Freezing one spin at a time: a lower bound for a 12-site piece of the triangular lattice in the Hubbard model

The sites, with one orbital each, lie on a triangular grid:

       1
 2   3   4   5   6       7
   8           9  10  11  12

The 16 nearest-neighbour bonds are 2–3–4–5–6, 9–10–11–12, 1–3, 1–4, 2–8, 3–8, 5–9, 6–9, 6–10, 7–11 and 7–12. The Hamiltonian is H = −Σ tᵢⱼhᵢⱼ + U Σ nᵢ↑nᵢ↓, where hᵢⱼ = Σσ (c†ᵢσ cⱼσ + h.c.) hops along a bond. The hopping tᵢⱼ is 0.5 on 6–10 and 9–10, and 1 on the other bonds, with U = 4.

We bound E₀, the lowest energy of this finite lattice model with 12 electrons, from below using only 12×12 matrices.

Bounds are rounded outwards (lower ones down, upper ones up), unless marked “about”. Gaps and percentages come from the printed numbers.

The one-electron levels are −2.710, −2.300, −2.024, −1.045, −0.274, 0.552, 1 (three times), 1.394, 1.544 and 1.863, so 12 free electrons close a shell below a gap of 0.448. Minimizing the one-body part and the interaction separately gives about −15.60. From above, the best determinant found, with Sᶻ = 1, gives −5.208 and a Lanczos vector of spin 0 over 853,776 determinants gives E₀ ≤ −6.961, a correlation energy of 1.753.

Every multiplet has a state with six electrons of each spin. Write H = H↑ + H↓, where H↑ has the up spins' one-body terms and half of the interaction. The down electrons don't move in H↑ (a Falicov–Kimball model), so its minimum is found by freezing them on six sites, raising those by 2, and filling the lowest six levels. H↓ has the same minimum. There are 924 patterns, in 358 symmetry classes, and all were bounded in interval arithmetic in 0.02 s. These are the lowest eight and the highest two. A bond is cut if just one of its ends holds a frozen electron.

frozen on | equivalent patterns | bonds cut | moving electrons there | energy ≥
{2, 3, 4, 6, 7, 11} | 8 | 11 | 1.18 | −4.1059
{2, 3, 5, 6, 7, 11} | 8 | 11 | 1.20 | −4.1056
{3, 4, 6, 7, 9, 11} | 2 | 12 | 1.11 | −4.0533
{2, 3, 4, 6, 9, 11} | 2 | 12 | 1.10 | −4.0513
{2, 3, 6, 7, 9, 11} | 4 | 11 | 1.25 | −4.0453
{1, 3, 6, 7, 9, 11} | 2 | 11 | 1.16 | −4.0030
{1, 2, 3, 6, 9, 11} | 2 | 11 | 1.16 | −4.0030
{2, 3, 4, 6, 7, 12} | 4 | 10 | 1.25 | −3.9785
{1, 3, 4, 5, 10, 11} | 1 | 8 | not unique | −2.7772
{1, 2, 3, 4, 8, 10} | 1 | 4 | not unique | −2.7490

With {2, 3, 4, 6, 7, 11} frozen, the filled levels are −1.919, −1.418, −1.123, −0.448, −0.109 and 0.910, and the next is 2.057. Before rounding, the filled levels add up to the table's first energy, so E₀ ≥ 2×(−4.1059) = −8.2118. That closes 86% of the distance from −15.60 to the upper bound and leaves 71% of the correlation energy.

Nothing yet makes the frozen and the moving electrons share one density, as the two spins do at Sᶻ = 0 in any multiplet. Adding Σ wᵢ(nᵢ↑ − nᵢ↓) to H↑ and subtracting it from H↓ leaves H unchanged, and keeps the halves mirror images. A moving electron now pays wᵢ and a frozen one −wᵢ. The table gives mean densities per spin and site for the pattern above, each rounded on its own, and tuned values of w, with w₁ = 0.

equivalent sites | frozen | moving | trial state | w
1 | 0 | 0.78 | 0.52 | 0
2, 8 | 1/2 | 0.44 | 0.47 | −0.06
3 | 1 | 0.23 | 0.49 | −0.15
4 | 1 | 0.25 | 0.55 | 0.05
5 | 0 | 0.83 | 0.55 | 0.08
6, 9 | 1/2 | 0.51 | 0.48 | −0.05
7, 12 | 1/2 | 0.44 | 0.48 | −0.04
10 | 0 | 0.88 | 0.53 | 0.25
11 | 1 | 0.23 | 0.52 | 0.12

lowest patterns now | bonds cut | filled levels' sum ≥ | Σw over the pattern | energy ≥
{2, 3, 5, 6, 7, 10} | 11 | −3.8437 | 0.03 | −3.8737
{1, 2, 4, 6, 7, 10} | 11 | −3.7234 | 0.15 | −3.8734
{1, 2, 4, 5, 7, 10} | 11 | −3.5916 | 0.28 | −3.8716
{1, 2, 5, 6, 7, 10} | 11 | −3.6910 | 0.18 | −3.8710
{3, 5, 6, 7, 10, 11} | 10 | −3.6552 | 0.21 | −3.8652
{1, 2, 4, 5, 6, 11} | 10 | −3.7242 | 0.14 | −3.8642

So E₀ ≥ 2×(−3.8737) = −7.7474, and the gap shrinks by 37%, to 45% of the correlation energy. For other U and electron numbers N the same steps give:

U | N | a lowest pattern at w = 0 | bonds cut | E₀ ≥ | with tuned w | E₀ ≤ (determinant)
−4 | 12 | {1, 2, 5, 6, 7, 10} | 11 | −32.212 | −31.913 | −29.698
0.5 | 12 | {2, 3, 6, 7, 8, 12} | 7 | −14.399 | −14.121 | −14.033
2 | 12 | {2, 3, 6, 7, 11, 12} | 8 | −11.220 | −10.691 | −9.462
8 | 12 | {2, 3, 4, 6, 9, 11} | 12 | −5.023 | −4.725 | −2.623
16 | 12 | {2, 3, 4, 6, 9, 11} | 12 | −2.666 | −2.555 | −1.312
4 | 6 | {2, 8, 10} | 5 | −13.093 | −12.225 | −10.852
4 | 8 | {1, 6, 7, 10} | 8 | −13.209 | −12.736 | −10.873
4 | 10 | {2, 4, 6, 7, 9} | 11 | −11.647 | −11.091 | −8.781
4 | 14 | {3, 5, 6, 7, 9, 11, 12} | 8 | −2.978 | −2.212 | 0.388
4 | 16 | {1, 2, 3, 4, 5, 8, 10, 11} | 6 | 5.116 | 5.739 | 7.316
4 | 18 | {1, 2, 3, 4, 5, 6, 7, 10, 11} | 7 | 14.700 | 15.601 | 16.199